Ising model on the layered tetragonal lattice, with J₁, J₂, J₃ and h

The infinite layered tetragonal lattice consists of the integer points (x, y, z), with metric R² = 2x² + 2y² + 3z². Each site has a spin σ = ±1, and H = Σ J σᵢσⱼ − Σ h σᵢ, counting each pair once, with couplings labelled by symmetry class.

class | R² | example | pairs per site
1 | 2 | (0,0,0) to (1,0,0) | 2
2 | 3 | (0,0,0) to (0,0,1) | 1
3 | 4 | (0,0,0) to (1,1,0) | 2

Bound the ground-state energy per site, E₀, for (J₁, J₂, J₃, h) = (2, −2, 2, 13), (2, 1, 1, 11), (6, −1, 1, 3), (−3, 1, 1, 1), (3, 2, 1, 1) and (−3, −1, 1, 2).

With spatial averages M = ⟨σ⟩ and C = ⟨σᵢσⱼ⟩, the energy per site is E = 2J₁C₁ + J₂C₂ + 2J₃C₃ − hM. An inequality that holds in every state of a small cluster can be averaged over all the cluster's symmetry images. That makes it a linear constraint on these moments in any configuration, periodic or not. Below, a, b, c, … are the values on a cluster's sites, in order, and brackets give the classes of their pairs. Each step adds a constraint that the last optimum violates, and minimizes E again. The steps were picked from a wider search, with the final certificate known.

For (2, −2, 2, 13), E = −13M + 4C₁ − 2C₂ + 4C₃. Term by term, E ≥ −23 at the moments (M, C₁, C₂, C₃) = (1, −1, 1, −1).
On the pair a (0,0,0), b (1,1,0) [in class 3], L₁ = ⟨(1−a)(1−b)⟩ = 1 − 2M + C₃ ≥ 0. It was −2 at the last optimum; now linear programming gives E ≥ −15 at (1, −1, 1, 1).
On (0,0,0), (1,0,0) [in class 1], L₂ = ⟨(1−a)(1−b)⟩ = 1 − 2M + C₁ ≥ 0. It was −2; now E ≥ −10 at (0, −1, 1, −1).
On the right triangle a (0,0,0), b (1,0,0), c (0,1,0) [ab, ac in class 1; bc in 3], ⟨(a+b+c)²⟩ = 3 + 4C₁ + 2C₃ ≥ 1, as the sum is odd, so L₃ = 1 + 2C₁ + C₃ ≥ 0. It was −2; now E ≥ −9 at (1/3, −1/3, 1, −1/3).
On the square a (0,0,0), b (1,0,0), c (0,1,0), d (1,1,0) [ab, ac, bd, cd in 1; ad, bc in 3], ⟨(a+b+c+d−1)²⟩ = 5 − 8M + 8C₁ + 4C₃ ≥ 1, so L₄ = 1 − 2M + 2C₁ + C₃ ≥ 0. It was −2/3; now E ≥ −17/2 at (1/2, 0, 1, 0).
The certificate is E + 17/2 = (13/4)L₁ + (5/2)L₂ + (3/4)L₄ + 2(1 − C₂), in which no term is negative. From above, a search of periodic cells suggests σ = −1 only at (0,0,0), with periods (0,0,1), (2,0,0), (0,2,0) (4-site cell). Per cell 4 of 8, 0 of 4 and 4 of 8 pairs are antiparallel, which matches the optimum, so E₀ = −17/2.
Relative to the ordering energy (a uniformly random configuration’s energy minus this one’s), 17/2, the gap went 171%, 76%, 18%, 5.9%, 0, and dropping one constraint reopens it to 76% (L₁), 29% (L₂) or 5.9% (L₄). For general couplings the multipliers are (4J₃ + h − 4J₁)/4 on L₁, (h − 4J₃)/2 on L₂, (4J₁ + 4J₃ − h)/4 on L₄ and −J₂ on (1 − C₂). Varying h alone, the proof holds for 8 ≤ h ≤ 16. Below 8 the structure is beaten by σ = −1 only where y ≡ 0 mod 2 (2-site cell), with moments (0, 0, 1, −1). Above 16 it is beaten by σ = +1 everywhere, with moments (1, 1, 1, 1).

For (2, 1, 1, 11), E = −11M + 4C₁ + C₂ + 2C₃. With L₁ to L₄, E ≥ −13/2 at (1/2, 0, −1, 0).
On (0,0,0), (0,0,1) [in class 2], L₅ = ⟨(1−a)(1−b)⟩ = 1 − 2M + C₂ ≥ 0. It was −1; now E ≥ −11/2 at (1/2, 0, 0, 0).
The certificate is E + 11/2 = (5/4)L₁ + (5/2)L₂ + (3/4)L₄ + L₅. Take σ = −1 only at (0,0,0), with periods (1,1,1), (1,−1,1), (−1,1,1) (4-site cell). Per cell 4 of 8, 2 of 4 and 4 of 8 pairs are antiparallel, which matches the optimum, so E₀ = −11/2.
Relative to the ordering energy, 11/2, the gap went 18%, 0, and dropping one constraint reopens it to 45% (L₁), 45% (L₂), 9.1% (L₄) or 18% (L₅). The simpler choice of σ = +1 everywhere has moments (1, 1, 1, 1), so the certificate's nonzero term is L₄ = 2, and it lies (3/4)·2 = 3/2 above the lower bound.

For (6, −1, 1, 3), E = −3M + 12C₁ − C₂ + 2C₃. With L₁ to L₅, E ≥ −11 at (0, −1, 1, 1).
The certificate is E + 11 = (1/2)L₃ + (3/2)L₄ + 8(1 + C₁) + (1 − C₂). Take σ = −1 only where x + y ≡ 0 mod 2 (2-site cell). Per cell 4 of 4, 0 of 2 and 0 of 4 pairs are antiparallel, which matches the optimum, so E₀ = −11.
Relative to the ordering energy, 11, dropping one constraint reopens the gap to 9.1% (L₃). Dropping just L₄ costs nothing. As C₃ = 1 + L₃ − 2(1 + C₁), and C₃ ≤ 1 always, any configuration within ε of E₀ has 1 − (1/4)ε ≤ C₃ ≤ 1.

For (−3, 1, 1, 1), E = −M − 6C₁ + C₂ + 2C₃. With L₁ to L₅, E ≥ −9 at (0, 1, −1, −1).
On the sites of L₃, (b+c−a)² ≥ 1 gives L₆ = 1 − 2C₁ + C₃ ≥ 0. It was −2; now E ≥ −5 at (0, 1, −1, 1).
The certificate is E + 5 = (1/2)L₅ + 2L₆ + 2(1 − C₁) + (1/2)(1 + C₂). Take σ = −1 only where z ≡ 0 mod 2 (2-site cell). Per cell 0 of 4, 2 of 2 and 0 of 4 pairs are antiparallel, which matches the optimum, so E₀ = −5.
Relative to the ordering energy, 5, the gap went 80%, 0, and dropping one constraint reopens it to 20% (L₅) or 80% (L₆). For general couplings the multipliers are h/2 on L₅, 2J₃ on L₆, −2J₁ − 4J₃ on (1 − C₁) and (2J₂ − h)/2 on (1 + C₂). Varying J₃ alone, the proof holds for 0 ≤ J₃ ≤ 3/2. Above 3/2 the structure is beaten by σ = −1 only where y + z ≡ 0 mod 2 (2-site cell), with moments (0, 0, −1, −1).

For (3, 2, 1, 1), E = −M + 6C₁ + 2C₂ + 2C₃. With L₁ to L₆, E ≥ −6 at (0, −1, −1, 1).
The certificate is E + 6 = (3/2)L₃ + (1/2)L₄ + 2(1 + C₁) + 2(1 + C₂). Take σ = −1 only where x + y + z ≡ 0 mod 2 (2-site cell). Per cell 4 of 4, 2 of 2 and 0 of 4 pairs are antiparallel, which matches the optimum, so E₀ = −6.
Relative to the ordering energy, 6, dropping one constraint reopens the gap to 50% (L₃). Dropping just L₄ costs nothing. As M = (1/2)L₃ − (1/2)L₄, any configuration within ε of E₀ has −ε ≤ M ≤ (1/3)ε.

For (−3, −1, 1, 2), E = −2M − 6C₁ − C₂ + 2C₃. With L₁ to L₆, E ≥ −7 at (1, 1, 1, 1).
The certificate is E + 7 = L₁ + L₆ + 4(1 − C₁) + (1 − C₂). Take σ = +1 everywhere. Per cell 0 of 2, 0 of 1 and 0 of 2 pairs are antiparallel, which matches the optimum, so E₀ = −7.
Relative to the ordering energy, 7, dropping one constraint reopens the gap to 29% (L₆). Dropping just L₁ costs nothing. For general couplings the multipliers are h/2 on L₁, (4J₃ − h)/2 on L₆, h − 2J₁ − 4J₃ on (1 − C₁) and −J₂ on (1 − C₂). Varying J₂ alone, the proof holds for J₂ ≤ 0.

The searches whose results were kept took 0.7 s.